Seven neutrons in the 0k17/2 shell with an attraction in J = 16 pairs alone: bounds on the lowest I = 23/2 level

Seven neutrons occupy one j = 17/2 orbit, a finite basis of 18 states. In MeV,
H = −n₁₆,
where n_J counts the pairs of angular momentum J = 0, 2, …, 16. The lowest level thus has as many J = 16 pairs as its quantum numbers permit. Bound E, the lowest of the 59 levels with total spin I = 23/2.

Bounds are rounded outwards (lower ones down, upper ones up), and the certificate's collected terms down. Gaps and percentages come from the printed numbers.

⟨H⟩ depends only on the mean n_J ≥ 0, so minimizing it under any conditions that every state obeys bounds E from below. There are 7·6/2 = 21 pairs, so E ≥ 21·(−1) = −21. Written as a sum over pairs, I² fixes X = 6 n₂ + 20 n₄ + 42 n₆ + 72 n₈ + 110 n₁₀ + 156 n₁₂ + 210 n₁₄ + 272 n₁₆ at I(I + 1) + 7·5·j(j + 1) = 575/4 + 11305/4 = 2970. These sum rules give −10.92, at n₀ ≈ 10.08 and n₁₆ ≈ 10.92.

The square of the rank-k multipole operator (k = 2, …, 17) can't be negative. Recoupled into pairs, it is G_k = 7 + 2 Σ R_k(J) n_J ≥ 0, with R_k(J) = −18{17/2 17/2 J; 17/2 17/2 k} (a 6j symbol). With v particles unpaired (the seniority), the quasi-spin Casimir gives n₀ = (7 − v)(13 − v)/36. The levels divide into 2 with v = 3, 16 with v = 5 and 41 with v = 7, so n₀ ≤ 10/9.

Of these 17 inequalities the minimum violates nine. Each step imposes the violated one that raises the bound most. Only the closest runners-up are named, and bounds come from the unrounded minima.
1. G₃ = 7 − (9044 n₀ + 7091 n₂ + 3241 n₄ − 994 n₆ − 3766 n₈ − 3595 n₁₀ − 329 n₁₂ + 3640 n₁₄ + 1904 n₁₆)/4522 is −17.8 there. Imposing G₃ ≥ 0 gives E ≥ −9.64, at n₄ ≈ 5.81, n₆ ≈ 5.56 and n₁₆ ≈ 9.63. In its place, G₁₇ (which was −13) would give −10.11, G₅ (which was −23) would give −10.21 and G₇ (which was −18) would give −10.67.
2. G₄ = 7 + (14212 n₀ + 9229 n₂ + 763 n₄ − 5474 n₆ − 5126 n₈ + 935 n₁₀ + 5489 n₁₂ + 440 n₁₄ − 6256 n₁₆)/7106 is −5.14 there. Imposing G₄ ≥ 0 gives E ≥ −9.25, at n₀ ≈ 3.61, n₆ ≈ 4.35, n₈ ≈ 3.80 and n₁₆ ≈ 9.24. In its place, G₆ (which was −6.9) would give −9.55 and G₁₆ (which was −2.1) would give −9.61.
3. G₅ ≈ 7 − 2 n₀ − 0.983 n₂ + 0.4206 n₄ + 0.8345 n₆ + 0.0042 n₈ − 0.7209 n₁₀ − 0.0181 n₁₂ + 0.707 n₁₄ − 0.9303 n₁₆ is −5.2 there. Imposing G₅ ≥ 0 gives E ≥ −8.95, at n₂ ≈ 0.114, n₄ ≈ 8.32, n₈ ≈ 0.753, n₁₀ ≈ 2.87 and n₁₆ ≈ 8.95. In its place, G₁₇ (which was −1.1) would give −9.18.
4. G₆ ≈ 7 + 2 n₀ + 0.6347 n₂ − 0.7703 n₄ − 0.4437 n₆ + 0.6201 n₈ + 0.2212 n₁₀ − 0.6705 n₁₂ + 0.518 n₁₄ − 0.7248 n₁₆ is −4.72 there. Imposing G₆ ≥ 0 gives E ≥ −8.74, at n₀ ≈ 2.08, n₄ ≈ 1.83, n₆ ≈ 6.20, n₁₀ ≈ 0.871, n₁₂ ≈ 1.29 and n₁₆ ≈ 8.74. In its place, G₈ (which was −2.3) would give −8.94.
5. Imposing n₀ ≤ 10/9 gives E ≥ −8.74, at n₀ = 10/9, n₂ ≈ 1.85, n₄ ≈ 0.540, n₆ ≈ 6.64, n₁₀ ≈ 0.802, n₁₂ ≈ 1.31 and n₁₆ ≈ 8.73. In its place, G₇ (which was −0.17) would give −8.74.
Now all 17 hold. For a certificate, subtract the conditions with rounded multipliers, collect terms, and give all 21 pairs the lowest coefficient:
H ≥ H − 0.2265 G₃ − 0.2862 G₄ − 0.174 G₅ − 0.04659 G₆ − 0.002644 (10/9 − n₀) + 0.002187 (X − 2970)
≥ −11.6314 + 0.1380 n₀ + 0.1380 n₂ + 0.1380 n₄ + 0.1380 n₆ + 0.1456 n₈ + 0.1379 n₁₀ + 0.1380 n₁₂ + 0.4767 n₁₄ + 0.1378 n₁₆
≥ −11.6314 + 21·0.1378 ≥ −8.74.
Leaving out one group at a time, the linear program falls to −10.72 without the odd-rank G_k, to −9.64 without the even-rank G_k and by just 0.0004 (before rounding) without seniority.

Trial states in this sector bound E from above. One of greatest G₂, with n_J ≈ 0.23, 1.55, 2.30, 2.44, 2.47, 1.69, 1.62, 2.74, 5.96, gives E ≤ −5.95. The best I = 23/2 vector in 682 determinants (0.1 s), with n_J ≈ 0.24, 1.48, 2.28, 2.44, 2.58, 1.67, 1.67, 2.65, 5.98, gives E ≤ −5.98. The best vector's excess of 2.76 MeV over −8.74 comes from the certificate's terms (multiplier times value in the unrounded state), led by 0.3389·2.65 for n₁₄ (33%), 0.2862·2.32 for G₄ (24%), 0.174·3.13 for G₅ (20%), 0.2265·2.04 for G₃ (17%) and 0.04659·3.48 for G₆ (6%).

For O of the form a†a†a† (T1) or a†a†a (T2), the three-body terms of O†O + OO† ≥ 0 cancel, which leaves 46 matrix conditions on the n_J, of size ≤ 9. Step 5 violates 30, above all T2 at rank 11/2. That one implies 18 n₀ + 21 n₂ + 18 n₄ + 16 n₆ + 24 n₈ + 16 n₁₀ + 7 n₁₂ + 91 n₁₄ − 65 n₁₆ ≥ 0, where step 5 has −371, and this cut alone gives −7.26. With all 46, a minimum (uncertified) has n_J ≈ 0.00, 2.30, 1.77, 3.04, 2.07, 1.66, 1.24, 2.54, 6.37.
conditions | E ≥ | gap | time
sum rules | −10.92 | 341% | <1 ms
linear program | −8.74 | 190% | 3 ms
+ T1 | −7.50 | 105% | 40 ms
+ T2 | −6.38 | 28% | 0.1 s
Gaps to the upper bound are shares of the 1.45 MeV of binding below −4.53, the mean energy of all states. So −6.38 ≤ E ≤ −5.98 MeV, with the lower bound from the T2 row, whose own certificate isn't printed.

Adding ⟨H⟩ ≤ −5.98 and extremizing each n_J encloses its mean in the true lowest state.
J | linear program | + T1, T2
0 | 0.00 to 1.12 | 0.00 to 1.12
2 | 0.00 to 4.24 | 0.00 to 3.02
4 | 0.00 to 6.70 | 0.24 to 4.43
6 | 0.00 to 8.05 | 0.18 to 4.99
8 | 0.00 to 8.47 | 0.51 to 5.42
10 | 0.00 to 8.48 | 0.21 to 4.35
12 | 0.00 to 7.25 | 0.60 to 3.11
14 | 0.00 to 4.33 | 1.91 to 3.29
16 | 5.98 to 8.74 | 5.98 to 6.38
An average state has n₁₆ = 77/17, so the lowest one has at least 1.3 times as many J = 16 pairs.